Lower bounds from spin-reflection positivity for a C₁₂H₁₂ non-Kekulé diradical with one hexagon in the Hubbard model

The molecule is C₁₂H₁₂, with the SMILES [CH2]C([CH2])=CC=Cc1ccccc1. Its 12 carbons, numbered in that order, have one π orbital each, and the 12 bonds are 1–2–3, 4–5–…–12, 2–4 and 7–12. The Hamiltonian is H = −t Σ hᵢⱼ + U Σ nᵢ↑nᵢ↓, where hᵢⱼ = Σσ (c†ᵢσ cⱼσ + h.c.) hops along a bond. Here t = 1 and U = 1, so energies are in units of t.

E(M) is the lowest energy of this finite lattice model with 12 π electrons and Sᶻ = M, that is, with total spin at least M. We certify these energies and the spin gap.

Bounds are rounded outwards (lower ones down, upper ones up), unless marked ≈. Differences and percentages come from the printed numbers.

Atoms 1, 3, 4, 6, 8, 10 and 12 form one sublattice, against five in the other, and we start from half the difference, M = 1. Exchange particles and holes for the down spins, with a sign on one sublattice. A state becomes a 792×792 matrix W, indexed by the occupations a of seven up electrons and b of seven down holes. H acts as L(W) = TW + WT + D∘W, where T is the spinless hopping, ∘ multiplies entries, and D(a, b) = 7 − a·b. The cross term is minus a Gram matrix.

Replacing a Hermitian W by |W| can't raise that term and changes no other, so some lowest state has W₀ ⪰ 0 (Lieb). If W ≻ 0 and L(W) ⪰ eW, then E(1) tr(W₀W) = tr(W₀L(W)) ≥ e tr(W₀W). This matrix form of Barta's bound needs only 792×792 factorizations for 627,264 amplitudes. The Hückel levels are ±2.1622, ±1.8813, ±1.4142, ±1, ±0.8864 and 0 (twice). W = 1 has L(W) = 2T, so the lowest seven give e ≈ 2×(−7.3441) = −14.6882. The best determinant found gives −11.93609 and a converged Lanczos vector −12.10726. Errors below are measured from the latter, as shares of the correlation energy between the two, 0.17117.

The matrix exp(−βT) is a projected spin-density-wave state, and multiplying its entries by exp(−gD), a Gutzwiller factor, keeps it positive. With tr W² = 1 and δ = 10⁻⁷ added to the diagonal, the largest e and the Rayleigh quotient bracket E(1) (a dash is below −100):

β | g = 0 | g = 0.05 | g = 0.1 | g = 0.2 | g = 0.3
0.3 | [−13.3, −6.4] | [−13.3, −6.1] | [−13.4, −5.9] | [−13.4, −5.5] | [−13.5, −5.0]
0.5 | [−12.73, −8.8] | [−12.78, −8.6] | [−12.84, −8.4] | [−12.94, −7.9] | [−13.04, −7.5]
0.7 | [−12.48, −10.2] | [−12.51, −10.0] | [−12.55, −9.9] | [−12.65, −9.5] | [−12.75, −9.1]
1.5 | [–, −11.69] | [−36, −11.72] | [−17.7, −11.73] | [−12.25, −11.67] | [−12.34, −11.51]
3 | [–, −11.91] | [−52, −11.99] | [−28, −12.045] | [−23, −12.074] | [−21.9, −12.00]
10 | [–, −11.90] | [–, −11.98] | [–, −12.045] | [–, −12.084] | [–, −12.021]

The best lower bound here, at β = 1.5 and g = 0.2, errs by 83%, and the best upper bound, at β = 10 and g = 0.2, by 14%. The latter state's own lower bound is worse than that of W = 1. Lanczos vectors grown from W = 1 needn't be positive, so δ is tuned for their lower bounds.

steps | least eigenvalue of W | δ | E(1) ≥ | error | E(1) ≤ | error
4 | −0.05 | 0.1 | −13.29 | 691% | −9.005 | >1000%
8 | −0.02 | 0.1 | −12.41 | 177% | −11.655 | 264%
12 | −0.01 | 0.1 | −12.47 | 212% | −12.091 | 9.5%
16 | −0.002 | 0.1 | −12.74 | 370% | −12.10662 | 0.37%
24 | −4×10⁻⁵ | 0.001 | −12.34 | 136% | −12.10725 | 0.0058%

After 71 Lanczos steps, W's eigenvalues begin 0.981, 0.097, 0.072, 0.070 and 0.066, and 139 of the 792 are below 10⁻⁷. With δ = 10⁻⁹ it proves −12.10727 ≤ E(1) ≤ −12.10726, in 9.0 s. Other sectors go the same way.

M | size of W | free electrons | E(M) ≥ | E(M) ≤ | E(M) − E(M − 1)
0 | 924 | −14.6882 | −12.1073 | −12.1072 | –
1 | 792 | −14.6882 | −12.1073 | −12.1072 | [−0.0001, 0.0001]
2 | 495 | −12.9154 | −10.5887 | −10.5886 | [1.5185, 1.5187]
3 | 220 | −10.9154 | −8.9134 | −8.9133 | [1.6752, 1.6754]
4 | 66 | −8.0870 | −6.5883 | −6.5882 | [2.3250, 2.3252]
5 | 12 | −4.3244 | −3.5102 | −3.5101 | [3.0780, 3.0782]
6 | 1 | 0.0000 | 0.0000 | 0.0000 | [3.5101, 3.5102]

So E(1) belongs to a triplet, no state lies more than 0.0001 below it, and the lowest state of higher spin is 1.5185 to 1.5187 above it, against 1.7728 for free electrons.